Raising a lower bound a few pairs of Majorana operators at a time: one C–H σ bond and one lone pair of the molecule O=CS with its C–H4 bond stretched to 1.30 Å

The molecule CH₂OS (SMILES O=CS), with its C–H4 bond stretched from 1.10 to 1.30 Å. We keep 4 electrons in 3 localized RHF/def2-SVP orbitals, and freeze the other 28. Filled in the mean field: 1 = σ(C–H4), 2 = p(O). Empty: 3 = σ*(C–H4).

Let a_p and b_p remove an up and a down electron from orbital p, and E_pq = a_p†a_q + b_p†b_q. Then H = Σ h_pq E_pq + ½ Σ (pq|rs) (E_pq E_rs − δ_qr E_ps) is defined by these rounded integrals, with h_pq = h_qp and (pq|rs) = (qp|rs) = (rs|pq). Any others are set to zero. That can drop small repulsion integrals, apart from their mean field, which we add to h. With that and the rounding, this H is only a model of the active space. Energies are in millihartree.
h11 = −1910, h22 = −1852, h33 = −1255, h12 = −100, h13 = −136, h23 = 15
(11|11) = 644, (11|22) = 298, (11|33) = 590, (22|22) = 731, (22|33) = 328, (33|33) = 590
(12|12) = 7, (13|13) = 153, (23|23) = 30
(11|12) = −8, (11|13) = 20, (11|23) = 47, (22|12) = 24, (22|13) = 56, (22|23) = −86, (33|12) = −5, (33|13) = 8, (33|23) = 43
(12|13) = 24, (12|23) = −3, (13|23) = −9

Number the spin orbitals so that c_p = a_p and c_(p+3) = b_p. Take the Majorana operators x_j = c_j† + c_j and w_j = c_j† − c_j, the second without its usual factor of i, to keep everything real. They all anticommute, and x_j† = x_j, w_j† = −w_j, x_j² = 1 and w_j² = −1. The occupation of spin orbital j is (1 − x_j w_j)/2. Then H is the average of this sum and its image under the exchange of up and down, j ↔ j + 3:
−3404.75 + 780 x1w1 + 92.5 x1w2 + 64.5 x1w3 − 92.5 w1x2 − 64.5 w1x3 + 879 x2w2 − 28.5 x2w3 + 28.5 w2x3 + 133.5 x3w3 + 145.5 x1w1x2w2 + 11.5 x1w1x2w3 − 11.5 x1w1w2x3 + 218.5 x1w1x3w3 + 161 x1w1x4w4 − 4 x1w2x4w4 + 10 x1w3x4w4 + 4 w1x2x4w4 − 10 w1x3x4w4 + 149 x1w1x5w5 + 23.5 x1w1x5w6 − 23.5 x1w1w5x6 + 295 x1w1x6w6 + 29.5 x1x2w2w3 + 2 x1w2x3w3 + 1.75 x1w2x4w5 + 12 x1w3x4w5 − 3.5 x1w2w4x5 − 12 w1x3x4w5 + 12 x1w2x5w5 − 1.5 x1w2x5w6 + 1.5 x1w2w5x6 − 2.5 x1w2x6w6 + 38.25 x1w3x4w6 − 12 x1w3w4x5 − 76.5 x1w3w4x6 + 28 x1w3x5w5 − 4.5 x1w3x5w6 + 4.5 x1w3w5x6 + 4 x1w3x6w6 − 29.5 w1x2w2x3 − 2 w1x2x3w3 + 1.75 w1x2w4x5 + 12 w1x3w4x5 − 12 w1x2x5w5 + 1.5 w1x2x5w6 − 1.5 w1x2w5x6 + 2.5 w1x2x6w6 + 38.25 w1x3w4x6 − 28 w1x3x5w5 + 4.5 w1x3x5w6 − 4.5 w1x3w5x6 − 4 w1x3x6w6 + 149 x2w2x3w3 + 182.75 x2w2x5w5 − 43 x2w3x5w5 + 43 w2x3x5w5 + 164 x2w2x6w6 + 7.5 x2w3x5w6 − 15 x2w3w5x6 + 21.5 x2w3x6w6 + 7.5 w2x3w5x6 − 21.5 w2x3x6w6 + 147.5 x3w3x6w6

E₀ is the lowest energy of this finite-basis H for N↑ = 2 up and N↓ = 2 down electrons. ⟨H⟩ is linear in the moments, the expectation values of products of Majorana operators. As H is real, we can take the state to be real. Then products that are minus their own adjoint have moment zero, and so do those that change N↑ by an odd number. We also average the state over the exchange, so that images have the same moment. Minimizing ⟨H⟩ over all values of the moments that meet a chosen set of necessary conditions is a semidefinite program, and gives a lower bound (the moment or sum-of-squares hierarchy, or bootstrap).

The conditions that we impose are:
- Box bounds: every moment is within ±1.
- The square O†O has ⟨O†O⟩ ≥ 0 for every real combination O of the operators in a chosen basis, so that their moment matrix ⟨A†B⟩ is positive semidefinite. The basis can hold 1 and any product of two Majorana operators. The matrix has two blocks: mixed, for those that change N↑ by one, and same-spin, for the others. A moment enters the program when it first appears in H or in a condition, so a larger basis can bring new unknowns. So we test a candidate on the known part of its matrix, leaving out the operators whose products with it are new moments.
- Sum rules: ⟨(2N↑ − 4)P⟩ = ⟨(2N↓ − 4)P⟩ = 0 for every operator P that the basis can hold, where 2N↑ = 3 − x1w1 − x2w2 − x3w3 and 2N↓ = 3 − x4w4 − x5w5 − x6w6.

This H is small enough to diagonalize, so we do that first. To make a trial state, we take the main kets of the exact lowest state, and optimize and round their amplitudes. This trial state, which we don't normalize, gives an upper bound. Its kets give the occupations of the spin orbitals, whose creators stand in that order.
ψ = 200|110110⟩ − 23|011011⟩ − 3|101101⟩ − 3|011101⟩ − 3|101011⟩
Its energy is U ≈ −4989.395, and its correlation energy, counted from its first ket, is 18.4. By the gap we mean U minus the lower bound, and by a gain or loss a rise or fall of the lower bound. We also use E₀ to judge our progress and decide when to stop.

We start with these operators in the basis:
Block same-spin: 1, x1w1, x2w2, x3w3, x4w4, x5w5, x6w6
The bound is then −5805.

At each step we look for single operators or small groups that would rule out the current minimizer, and shortlist them, mainly by cheap estimates that use ψ. We try each candidate by solving again, and keep the one that raises the bound most per operator. Those that we show or work through are picked afterwards: the winner, and a sample that favours large gains and violations. Choices are made before rounding, and ties or very near ties are broken arbitrarily. Gains, losses and computed bounds follow from the rounded gaps, so a very small gain or loss shows as zero. Moments, matrix entries, weights and other diagnostics are each rounded from unrounded values, so they can disagree in the last digits, or show as zero when small. Numbers are computed in floating point unless they are called proved. Proved bounds are rounded outwards, and the windows between them come from the printed numbers, as do percentages. By the minimizer we mean the optimal moments, taken near their analytic centre if they aren't unique.

The dual solution is a certificate: it writes ⟨H⟩ as the bound plus nonnegative terms, such as weighted squares. A term's slack is its value in ψ, so the slacks add up to the gap and show where the bound, or ψ, falls short. In a tight certificate, an operator's square can therefore have a large weight only if the operator nearly annihilates ψ. A certificate's split into squares isn't unique, so squares that we quote in different places can come from different splits.

Step 1. The gap is 816. We try 30 candidates, and show 12.
Terms with most slack, taking at most one from each block: 77(1 − ⟨x1w3w4x6⟩) has 59; 42(1 + ⟨x1w2⟩) has 42; 42(1 − ⟨w1x2⟩) has 42.
(a) The minimizer has ⟨x1w2w4x5⟩ = 1 (0.00 in ψ; coefficient −3.5 in ⟨H⟩, counting every term with this moment), ⟨x1w2⟩ = −1 (0.00 in ψ; coefficient 92.5 in ⟨H⟩) and ⟨w1x2⟩ = 1 (0.00 in ψ; coefficient −92.5 in ⟨H⟩). For O = x1w4 + x1x5 + w2x5,
⟨O†O⟩ = 3 − 2⟨w1x2⟩ − 2⟨x1w2w4x5⟩ + 2⟨x1w2⟩ = 3.00 − 2.00 − 2.00 − 2.00 = −3.00, against 3.0 in ψ.
Adding x1w4, x1x5 and w2x5 would constrain ⟨x1w2⟩, ⟨w1x2⟩ and ⟨x1w2w4x5⟩, whose box-bound terms have slack 42 + 42 + 4 = 88. They gain 7. The new minimizer satisfies this square mainly by moving ⟨x1w2w4x5⟩ from 1 to −1.
(b) The minimizer has ⟨x1w2x3w3⟩ = 1 (0.00 in ψ; coefficient 2 in ⟨H⟩) and ⟨x3w3⟩ = 1. For O = x1w2 − x3w3 + 1,
⟨O†O⟩ = 3 − 2⟨x1w2x3w3⟩ + 2⟨x1w2⟩ − 2⟨x3w3⟩ = 3.00 − 2.00 − 2.00 − 2.00 = −3.00, against 1.0 in ψ.
Adding x1w2 would constrain ⟨x1w2⟩, ⟨x1w2x3w3⟩, ⟨x1w2x4w4⟩, ⟨x1w2x6w6⟩ and ⟨x1w2x5w5⟩, whose box-bound terms have slack 42 + 42 + 11 + 9 + 6 = 110. It gains 195.
Gains from other candidates: x1x2 → 178; w1x2 → 195; x2x3 → 111; x4x5 → 178; x4w5 → 195; x4w5 and w4x5 → 218; w4x6 → 73; x5w6 → 182; w5x6 → 182; w5w6 → 111.
We keep x1w2. The new certificate has x1w2 in the square of x3w3 + 0.2 x4w4 − 0.18 x1w2 − 1.12 + …, with weight 223, and its cross terms with x1w2 supply 91 of the coefficient 92.5 of ⟨x1w2⟩ in ⟨H⟩.

Step 2. The gap is 621. We try 30 candidates, and show 13.
(a) The minimizer has ⟨x1w1x2w3⟩ = −1 (0.00 in ψ; coefficient 11.5 in ⟨H⟩), ⟨x2w3x6w6⟩ = −1 (0.00 in ψ; coefficient 21.5 in ⟨H⟩) and ⟨x1w1x6w6⟩ = −1.00. For O = x1w1 + x2w3 + x6w6,
⟨O†O⟩ = 3 + 2⟨x1w1x2w3⟩ + 2⟨x1w1x6w6⟩ + 2⟨x2w3x6w6⟩ = 3.00 − 2.00 − 2.00 − 2.00 = −3.00, against 1.0 in ψ.
Adding x2w3 would constrain ⟨x2w3x5w5⟩, ⟨x1w1x5w6⟩, ⟨x2w3x6w6⟩, ⟨x2w3⟩ and 2 more, whose box-bound terms have slack 40 + 26 + 24 + 19 + 27 = 136. It gains 188.
(b) The minimizer has ⟨x1w1w2x3⟩ = 1 (0.00 in ψ; coefficient −11.5 in ⟨H⟩) and ⟨w2x3x6w6⟩ = 1 (0.00 in ψ; coefficient −21.5 in ⟨H⟩). For O = x1w1 − w2x3 + x6w6,
⟨O†O⟩ = 3 − 2⟨x1w1w2x3⟩ + 2⟨x1w1x6w6⟩ − 2⟨w2x3x6w6⟩ = 3.00 − 2.00 − 2.00 − 2.00 = −3.00, against 1.0 in ψ.
Adding w2x3 would constrain ⟨w2x3x5w5⟩, ⟨x1w1w5x6⟩, ⟨w2x3x6w6⟩, ⟨w2x3⟩ and ⟨x1w1w2x3⟩, whose box-bound terms have slack 40 + 26 + 24 + 19 + 19 = 128. It gains 180.
Gains from other candidates: w1w3 → 48; x2w3, x4w6 and w5x6 → 316; x2w3, w4x6 and w5x6 → 316; x4x6 → 43; x4w6 → 74; w4x5 → 18; w4x6 → 74; x5w6 → 178; w5x6 → 178; w5w6 → 103; w1w5, x2x5 and x2w5 → 14.
We keep x2w3.

Step 3. The gap is 433. We try 28 candidates.
The off-diagonal moments that lower the minimizer's energy most, relative to ψ, are ⟨x1w3w4x6⟩ = 1 (0.23 in ψ; coefficient −76.5 in ⟨H⟩), ⟨x1w3⟩ = −0.82 (0.00 in ψ; coefficient 64.5 in ⟨H⟩), ⟨w1x3⟩ = 0.82 (0.00 in ψ; coefficient −64.5 in ⟨H⟩) and ⟨w2x3x5w5⟩ = −1 (0.00 in ψ; coefficient 43 in ⟨H⟩).
As a check, we then solve for each operator not yet in block same-spin, with these gains: x1x2 → 9; x1x3 → 38; x1w3 → 63; w1x2 → 61; w1w2 → 48; w1x3 → 62; w1w3 → 39; x2x3 → 43; w2x3 → 91; w2w3 → 6; x4x5 → 2; x4w5 → 5; x4x6 → 33; x4w6 → 69; w4x5 → 22; w4w5 → 2; w4x6 → 69; w4w6 → 33; x5x6 → 3; x5w6 → 9; w5x6 → 71; w5w6 → 3.
The best of these is also the best of our candidates. We keep w2x3. To see why w2x3 and x2w3 go together, note that w2x3|110110⟩ = −x2w3|110110⟩. So this ket of ψ is annihilated by w2x3 + x2w3. Its square averages to 0.053 in ψ, against 1.0 for w2x3 alone. The new certificate has w2x3 in the square of x3w3 − 0.68 x2w3 − 0.65 w2x3 − 1.59 + …, with weight 85.

Step 4. The gap is 342. We try 27 candidates, and show 11.
Terms with most slack: 77(1 − ⟨x1w3w4x6⟩) has 59; the square of x1w1 + 0.76 x2w3 + 0.73 x4w4 + 1.66 + … with weight 98 has 35.
(a) The minimizer has ⟨w1x2x5w5⟩ = 1 (0.00 in ψ; coefficient −12 in ⟨H⟩), ⟨w1x2⟩ = 0.13 and ⟨x2w2⟩ = −0.95. For O = x2x5 + 0.8 w1w5 + 0.7 x2w5,
⟨O†O⟩ = 2.13 − 1.6⟨w1x2x5w5⟩ + 1.4⟨x2w2⟩ − 1.12⟨w1x2⟩ = 2.13 − 1.60 − 1.33 − 0.15 = −0.95, against 0.73 in ψ.
Adding w1w5, x2x5 and x2w5 would constrain ⟨w1x2x5w5⟩, whose box-bound term has slack 15. They gain 11.
(b) The minimizer has ⟨x1w3x4w5⟩ = −1 (0.00 in ψ; coefficient 12 in ⟨H⟩), ⟨x1w3w4x5⟩ = 1 (0.00 in ψ; coefficient −12 in ⟨H⟩) and ⟨x1w1x2w2⟩ = 0.94. For O = x1w2 − w1x2 + x4w6,
⟨O†O⟩ = 3 − 2⟨x1w1x2w2⟩ + 2⟨x1w3x4w5⟩ − 2⟨x1w3w4x5⟩ = 3.00 − 1.88 − 2.00 − 2.00 = −2.88, against 1.1 in ψ.
Adding w1x2 and x4w6 would constrain ⟨x1w3x5w5⟩, ⟨w1x2x5w5⟩, ⟨x1w3x4w5⟩, ⟨x1w3w4x5⟩ and 4 more, whose box-bound terms have slack 18 + 15 + 12 + 12 + 16 = 73. They gain 80, and separately they gain 27 and 35.
Gains from other candidates: w1x2 → 27; w1x2, w1x3 and x4w6 → 113; w1x2, x4w5 and w4x5 → 40; w1x2 and w4x6 → 80; x2x3 → 24; w2w3 → 24; x4w6 → 35; w4x5 → 23; w4x6 → 35.
We keep w1x2 and x4w6. Note that w1x2|110110⟩ = x1w2|110110⟩. So this ket of ψ is annihilated by w1x2 − x1w2. Its square averages to 0.055 in ψ, against 1.0 for w1x2 alone. The new certificate has w1x2 in the square of w1x2 − x1w2 − 0.32 x4w6 − 1.23 + …, with weight 19, and its cross terms with w1x2 supply all of the coefficient −12 of ⟨x1w3w4x5⟩ in ⟨H⟩.

In tables, O combines the new operators, and perhaps some already in the basis, so that its square has a negative average at the minimizer.

Step 5. The gap is 261.9. We try 24 candidates, and show 8.
Off the diagonal, the energy is lowered most by ⟨x1w3w4x6⟩ = 1 (0.23 in ψ; coefficient −76.5 in ⟨H⟩), ⟨x1w3x4w6⟩ = −1 (−0.23 in ψ; coefficient 38.25 in ⟨H⟩) and ⟨w1x3w4x6⟩ = −1 (−0.23 in ψ; coefficient 38.25 in ⟨H⟩).
The minimizer has ⟨w1x3x4w5⟩ = 1 (0.00 in ψ; coefficient −12 in ⟨H⟩), ⟨w1x3w4x5⟩ = −1 (0.00 in ψ; coefficient 12 in ⟨H⟩) and ⟨x1w1x2w2⟩ = 0.95. For O = x1w2 − w1x2 − w4x6,
⟨O†O⟩ = 3 − 2⟨x1w1x2w2⟩ − 2⟨w1x3x4w5⟩ + 2⟨w1x3w4x5⟩ = 3.00 − 1.90 − 2.00 − 2.00 = −2.90, against 1.1 in ψ.
Adding w4x6 would constrain ⟨w1x3x5w5⟩, ⟨w1x3x4w5⟩, ⟨w1x3w4x5⟩, ⟨w1x3x6w6⟩ and 2 more, whose box-bound terms have slack 18 + 12 + 12 + 6 + 9 = 57. It gains 48.5.
Other candidates:
add | O | ⟨O†O⟩ | in ψ | gain
w1x3 | w1x3 + x6w6 − 0.6 x4w6 − 0.6 | −1.7 | 1.3 | 32.8
w1x3, w4x6, w5x6 | x1w2 − 0.9 w1x2 − 0.9 w4x6 + 0.9 w5x6 − 0.7 w1x3 | −7.6 | 1.8 | 75.3
x4w5 | x1w2 − w1x2 + x4w5 | −2.9 | 1.1 | 6.4
w4x5 | x1w2 − w1x2 − w4x5 | −2.9 | 1.1 | 6.9
x5w6 | x1w2 − w1x2 − x5w6 | −2.9 | 1.1 | 7.3
w5x6 | x1w2 − w1x2 + w5x6 | −2.9 | 1.1 | 7.3
x1w4, w1w4, w2x6 | x1w4 + 0.7 w1w4 + 0.7 w2x6 | −0.82 | 0.62 | 11.3
We keep w4x6. The new certificate has w4x6 in the square of x6w6 + 0.96 x4w4 + 0.58 x3w3 + 0.29 w1x2 + 0.13 w4x6 + …, with weight 158, and its cross terms with w4x6 supply all of the coefficient 12 of ⟨w1x3w4x5⟩ in ⟨H⟩.

Step 6. The gap is 213.4. We try 24 candidates, and show 9.
add | O | ⟨O†O⟩ | in ψ | gain
x2x3 | w2x3 + 0.8 x2x3 + 0.5 x5w5 + 0.4 x4w6 | −0.36 | 0.43 | 31.3
w2w3 | x2w3 + 0.8 w2w3 − 0.5 x5w5 + 0.4 w4x6 | −0.36 | 0.43 | 31.3
x4w5 | x1w2 − w1x2 + x4w5 | −2.9 | 1.1 | 6.8
x4w5, w4x5, x5w6 | x1w2 − w1x2 + 0.9 x4w5 − 0.9 w4x5 − 0.6 x5w6 | −9.0 | 0.49 | 19.0
x4w5, x5w6 | x1w2 − w1x2 + 0.8 x4w5 − 0.8 x5w6 | −5.0 | 1.3 | 13.9
w4x5 | x1w2 − w1x2 − w4x5 | −2.9 | 1.1 | 6.8
w4w6 | x4w6 + 0.8 w4w6 + 0.6 x1w2 − 0.6 w1x2 + 0.4 w2x3 | −0.44 | 0.24 | 13.0
w5w6 | x1w1 − 0.6 x5w5 + 0.6 x6w6 − 0.3 w2x3 + 0.3 w5w6 | −0.10 | 0.23 | 7.4
x1x5, w2x4, w2w4 | w2w4 + 0.7 x1x5 + 0.7 w2x4 | −0.82 | 0.62 | 3.4
We keep x2x3. Note that x2x3|110110⟩ = −w2x3|110110⟩. So this ket of ψ is annihilated by x2x3 + w2x3. Its square averages to 0.002 in ψ, against 1.0 for x2x3 alone. The new certificate has x2x3 in the square of x1w1 + 0.92 x3w3 + 0.89 x4w4 − 0.68 x2x3 − 0.35 w2x3 + …, with weight 108.

Step 7. The gap is 182.1. We try 23 candidates, and show 7.
Terms with most slack: 77(1 − ⟨x1w3w4x6⟩) has 59; 38(1 + ⟨x1w3x4w6⟩) has 30; 38(1 + ⟨w1x3w4x6⟩) has 30.
Off the diagonal, the energy is lowered most by ⟨x1w3w4x6⟩ = 1 (0.23 in ψ; coefficient −76.5 in ⟨H⟩), ⟨x1w3x4w6⟩ = −1 (−0.23 in ψ; coefficient 38.25 in ⟨H⟩), ⟨w1x3w4x6⟩ = −1 (−0.23 in ψ; coefficient 38.25 in ⟨H⟩) and ⟨x2w3w5x6⟩ = 1 (0.03 in ψ; coefficient −15 in ⟨H⟩).
add | O | ⟨O†O⟩ | in ψ | gain
x1w3, w1w3 | x1w3 + 0.7 w1w3 + 0.7 x4w6 | −0.82 | 0.30 | 106.5
x1x3, w1x3 | w1x3 + 0.7 x1x3 − 0.7 x4w6 | −0.82 | 0.30 | 106.5
x4w5 | x1w2 − w1x2 + x4w5 | −3.0 | 1.1 | 6.5
w4x5 | x1w2 − w1x2 − w4x5 | −3.0 | 1.1 | 6.5
x5w6 | x1w2 − w1x2 − x5w6 | −3.0 | 1.1 | 23.2
w5x6 | x1w2 − w1x2 + w5x6 | −3.0 | 1.1 | 23.2
x1x5, w2x4, w2w4 | w2w4 + 0.7 x1x5 + 0.7 w2x4 | −0.82 | 0.62 | 3.4
We keep x1w3 and w1w3. Note that x1w3|110110⟩ = −w1w3|110110⟩. So this ket of ψ is annihilated by x1w3 + w1w3. Its square averages to 0.053 in ψ, against 1.0 for x1w3 alone. The new certificate has x1w3 in the square of x1w3 + 0.98 w1w3 − 0.36 x3w3 − 0.14 w4x6 + …, with weight 273, and its cross terms with x1w3 supply all of the coefficient −76.5 of ⟨x1w3w4x6⟩ in ⟨H⟩.

Step 8. The gap is 75.6. We try 22 candidates, and show 8.
Terms with most slack: 38(1 + ⟨w1x3w4x6⟩) has 30; 15(1 − ⟨x2w3w5x6⟩) has 15.
Off the diagonal, the energy is lowered most by ⟨w1x3w4x6⟩ = −1 (−0.23 in ψ; coefficient 38.25 in ⟨H⟩), ⟨x2w3w5x6⟩ = 1 (0.03 in ψ; coefficient −15 in ⟨H⟩) and ⟨x2w3x5w6⟩ = −1 (−0.03 in ψ; coefficient 7.5 in ⟨H⟩).
add | O | ⟨O†O⟩ | in ψ | gain
w1x3 | w1x3 − 0.7 w1w3 + 0.7 w4x6 | −0.78 | 0.30 | 29.5
x4w5, w4x5 | x1w2 − w1x2 + x4w5 − w4x5 | −7.9 | 0.14 | 13.0
x4w5, w4x5, x5w6 | x1w2 − w1x2 + 0.9 x4w5 − 0.9 w4x5 − 0.6 x5w6 | −9.1 | 0.49 | 34.8
w4x5, x5w6, w5x6 | x1w2 − w1x2 − 0.7 w4x5 − 0.5 x5w6 + 0.5 w5x6 | −5.3 | 1.5 | 38.4
x5w6 | x1w2 − w1x2 − x5w6 | −2.9 | 1.1 | 24.6
w5x6 | x1w2 − w1x2 + w5x6 | −2.9 | 1.1 | 23.6
w1x4, x2x5, x2w5 | x2w5 + 0.7 w1x4 + 0.7 x2x5 | −0.81 | 0.59 | 3.2
w1x4, x2w5, w2w5 | x2w5 + 0.7 w1x4 + 0.7 w2w5 | −0.81 | 0.59 | 3.2
We keep w1x3. Note that w1x3|110110⟩ = w1w3|110110⟩. So this ket of ψ is annihilated by w1x3 − w1w3. Its square averages to 0.055 in ψ, against 1.0 for w1x3 alone. The new certificate has w1x3 in the square of w1w3 − 0.91 x2x3 − 0.91 w1x3 − 0.53 w4x6 + …, with weight 40, and its cross terms with w1x3 supply all of the coefficient 38.25 of ⟨w1x3w4x6⟩ in ⟨H⟩.

Step 9. The gap is 46.1. We try 22 candidates, and show 6.
Terms with most slack: 15(1 − ⟨x2w3w5x6⟩) has 15; 7.5(1 + ⟨x2w3x5w6⟩) has 7; 7.5(1 + ⟨w2x3w5x6⟩) has 7.
Off the diagonal, the energy is lowered most by ⟨x2w3w5x6⟩ = 1 (0.03 in ψ; coefficient −15 in ⟨H⟩), ⟨x2w3x5w6⟩ = −1 (−0.03 in ψ; coefficient 7.5 in ⟨H⟩), ⟨w2x3w5x6⟩ = −1 (−0.03 in ψ; coefficient 7.5 in ⟨H⟩) and ⟨x1w2w4x5⟩ = 1 (0.00 in ψ; coefficient −3.5 in ⟨H⟩).
add | O | ⟨O†O⟩ | in ψ | gain
x4w5, w4x5 | x1w2 − w1x2 + x4w5 − w4x5 | −7.8 | 0.14 | 13.1
w4x5, x5w6, w5x6 | x1w2 − w1x2 − 0.7 w4x5 − 0.5 x5w6 + 0.5 w5x6 | −5.2 | 1.5 | 38.3
x5w6 | x1w2 − w1x2 − x5w6 | −2.9 | 1.1 | 24.6
w5x6 | x1w2 − w1x2 + w5x6 | −2.9 | 1.1 | 23.3
w1x4, x2w5, w2w5 | x2w5 + 0.7 w1x4 + 0.7 w2w5 | −0.81 | 0.59 | 3.0
w1w5, x2x4, w2x4 | x2x4 + 0.7 w1w5 + 0.7 w2x4 | −0.81 | 0.59 | 3.0
We keep x5w6.

Step 10. The gap is 21.52. We try 22 candidates, and show 7.
Terms with most slack: 7.5(1 + ⟨w2x3w5x6⟩) has 7; 3.5(1 − ⟨x1w2w4x5⟩) has 3.5; the square of x2x3 − 0.79 x4w4 − 0.77 x1w1 − 0.71 x6w6 + … with weight 88 has 1.8.
(a) The minimizer has ⟨x1w2w4x5⟩ = 1 (0.00 in ψ; coefficient −3.5 in ⟨H⟩) and ⟨x2w2⟩ = −0.99. For O = w2w4 + 0.7 x1x5 + 0.7 x2w4,
⟨O†O⟩ = 1.98 − 1.4⟨x1w2w4x5⟩ + 1.4⟨x2w2⟩ = 1.98 − 1.40 − 1.39 = −0.81, against 0.59 in ψ.
Adding x1x5, x2w4 and w2w4 would constrain ⟨x1w2w4x5⟩, whose box-bound term has slack 3.5. They gain 3.06.
(b) The minimizer has ⟨x1w2w5x6⟩ = −1 (0.00 in ψ; coefficient 1.5 in ⟨H⟩), ⟨w1x2w5x6⟩ = 1 (0.00 in ψ; coefficient −1.5 in ⟨H⟩) and ⟨x1w1x2w2⟩ = 0.96. For O = x1w2 − w1x2 + w5x6,
⟨O†O⟩ = 3 − 2⟨x1w1x2w2⟩ + 2⟨x1w2w5x6⟩ − 2⟨w1x2w5x6⟩ = 3.00 − 1.92 − 2.00 − 2.00 = −2.92, against 1.1 in ψ.
Adding w5x6 would constrain ⟨w2x3w5x6⟩, ⟨x1w2w5x6⟩ and ⟨w1x2w5x6⟩, whose box-bound terms have slack 7.3 + 1.5 + 1.5 = 10.3. It gains 10.09.
Gains from other candidates: x4w5 and w4x5 → 10.44; x4w5, w4x5 and w5x6 → 17.66; w4x5 → 5.14; x1w4, x2x5 and w2x5 → 3.06; x1x6, x2w5 and w2w5 → 1.31.
We keep w5x6.

Step 11. The gap is 11.43. We try 22 candidates, and show 6.
Terms with most slack: 3.5(1 − ⟨x1w2w4x5⟩) has 3.5; the square of x2x3 + 0.85 w2x3 − 0.71 x1w1 − 0.68 x3w3 + … with weight 107 has 1.8; 1.8(1 + ⟨x1w2x4w5⟩) has 1.8.
Off the diagonal, the energy is lowered most by ⟨x1w2w4x5⟩ = 1 (0.00 in ψ; coefficient −3.5 in ⟨H⟩), ⟨x1w2x4w5⟩ = −1 (0.00 in ψ; coefficient 1.75 in ⟨H⟩), ⟨w1x2w4x5⟩ = −1 (0.00 in ψ; coefficient 1.75 in ⟨H⟩) and ⟨x2w3w5x6⟩ = 0.14 (0.03 in ψ; coefficient −15 in ⟨H⟩).
add | O | ⟨O†O⟩ | in ψ | gain
x4w5, w4x5 | x1w2 − w1x2 + x4w5 − w4x5 | −7.8 | 0.14 | 7.57
w4x5 | x1w2 − w1x2 − w4x5 | −2.9 | 1.1 | 3.65
x1w4, x2x5, w2x5 | w2x5 + 0.7 x1w4 + 0.7 x2x5 | −0.80 | 0.59 | 2.96
x1w4, w2x5, w2w5 | w2x5 + 0.7 x1w4 + 0.7 w2w5 | −0.80 | 0.59 | 2.96
x1x5, x1w5, w2w4 | x1x5 + 0.7 x1w5 + 0.7 w2w4 | −0.80 | 0.59 | 2.96
w1x4, x2x5, x2w5 | x2w5 + 0.7 w1x4 + 0.7 x2x5 | −0.80 | 0.59 | 2.96
We keep x4w5 and w4x5. The new certificate has x4w5 in the square of w1w3 + 0.71 x1w3 − 0.42 x1w1 + 0.1 x4w5 + …, with weight 97.

Steps 12 and 13, showing only what we keep:
step | gap | add | O | ⟨O†O⟩ | in ψ | gain
12 | 3.86 | w2w3 | x2w3 + w2w3 + 0.7 x5w6 + 0.5 w5x6 | −0.052 | 0.049 | 0.56
13 | 3.30 | x1x3 | x1x3 + w1x3 + 0.6 w4x6 + 0.37 x4w6 | −0.0074 | 0.0020 | 0.32

Step 14. The gap is 2.982. We try 4 candidates.
Terms with most slack: the square of x1w1 + x4w4 + 0.43 x3w3 + 1.11 + … with weight 21 has 1.4.
Off the diagonal, the energy is lowered most by ⟨x1w3w4x6⟩ = 0.246 (0.227 in ψ; coefficient −76.5 in ⟨H⟩), ⟨x2w3w5x6⟩ = 0.11 (0.03 in ψ; coefficient −15 in ⟨H⟩) and ⟨x1w3x4w6⟩ = −0.246 (−0.227 in ψ; coefficient 38.25 in ⟨H⟩).
Gains from some candidates: x1x2 → 0.010; w1w2 → 0.010; x4x5 → 0.008; w4w5 → 0.008.
A larger group can help where its members can't. So when progress is slow, we may also add many of a block's operators at once, and repeatedly drop those that the certificate needs least. Of the groups along the way that are small enough for one step (never over 14) and keep over 15% of the gain that the pruning starts with, we take the one that gains most per operator. Blocks that lack fewer than four operators are left out. A dash means that the operators added gain too little to be worth pruning, or that pruning left no such group.
block | missing operators | gain from all | group left by pruning | its gain | per operator
same-spin | 8 | 0.245 | w1w2, x4x5 | 0.221 | 0.111
mixed | 36 | 2.972 | w1w6, x2x5, x2w5, w2x5, w2w5, w2w6, x3x4, x3w4, w3x4 | 2.410 | 0.268
We keep w1w6, x2x5, x2w5, w2x5, w2w5, w2w6, x3x4, x3w4 and w3x4.

With 25 operators added, the bound is −4989.967 and the gap is 0.572. We stop here to keep the program small.

Gains from completing one block: same-spin → 0.039; mixed → 0.562.
Putting every allowed operator into the basis would leave a gap of 0.010.

To see which of the first 13 choices still matter, we take each out of the final basis in turn:
operators | gain when added | loss if removed now
x1w2 | 195 | 3.53
x2w3 | 188 | 7.86
w2x3 | 91 | 7.80
w1x2, x4w6 | 80 | 34.1
w4x6 | 48.5 | 30.5
x2x3 | 31.3 | 0.705
x1w3, w1w3 | 106.5 | 30.6
w1x3 | 29.5 | 30.6
x5w6 | 24.6 | 7.08
w5x6 | 10.09 | 7.08
x4w5, w4x5 | 7.57 | 7.51
w2w3 | 0.56 | 0.761
x1x3 | 0.32 | 0.151

A cheaper search takes the candidate with the highest score per operator at each step, without trying the others. Let −v be the lowest eigenvalue that the candidate's block would have at the minimizer, and s the average in ψ of that eigenvector's square. From the same start, each score picks up to 14 operators, and stops sooner if it finds no candidate that fits. These are its picks, and the gap after each:
By the violation v: x1w2 → 621; x4w6 → 547; x5w6 → 370; w1x2 → 318; w5x6 → 263.9; w4x6 → 219.5; x4w5 → 215.8; w4x5 → 212.3; x1w3 → 188.0; x2w3 → 181.2; w2x3 → 176.0; x1x2 → 173.9; x2x3 → 136.2; x4x6 → 34.7.
By the relative violation v/(v + s): x1w2 → 621; w1w2 → 614; w1x2 → 598; x4w6 → 501; w4x6 → 455; x5w6 → 273.4; w5x6 → 219.4; x4x6 → 212.1; w4x5 → 206.2; x4x5 → 205.8; x4w5 → 204.0; w5w6 → 182.6; x1w3 → 70.6; w1x3 → 32.4.
By their product v²/(v + s): x1w2 and w1x2 → 598; x4w6 → 501; x5w6 → 318; w5x6 → 263.9; w4x6 → 219.5; x4w5 and w4x5 → 212.3; x1w3 → 188.0; x4x6 → 93.3; w1x3 → 55.0; w2x3, x5x6 and w5w6 → 10.01.
The search above left 3.86 after 14 operators.

The sum-of-squares certificate for the conditions that we chose, rounded to rational numbers and verified in exact arithmetic, proves E₀ ≥ −4989.968. These are some of its main squares:
weight | operator | slack
253 | x2w3 + w2w3 + 0.25 x4w4 + 0.24 x6w6 + … | 0.35
173 | w1x3 + 0.99 x1x3 + 0.16 x1w1 + 0.16 x6w6 + … | 0.04
162 | x3x4 + 0.85 x3w4 + 0.23 w1w6 − 0.13 w3x4 + … | 0.01
42 | w2w5 + 0.99 x2w5 + 0.98 w2x5 + 0.98 x2x5 + … | 0.15
17 | x3w3 − 0.6 x6w6 + 0.31 x1w1 + 0.1 x4w4 + … | 0.01
11 | x6w6 + 0.57 x4w4 + 0.44 x1w1 − 0.16 x4w5 + … | 0.02

With the trial state, we have proved −4989.968 ≤ E₀ ≤ −4989.395, a window of 0.573, or 3.1% of ψ's correlation energy. Our earlier diagonalization gave E₀ ≈ −4989.405, so the lower bound is off by 0.563 and the upper by 0.010.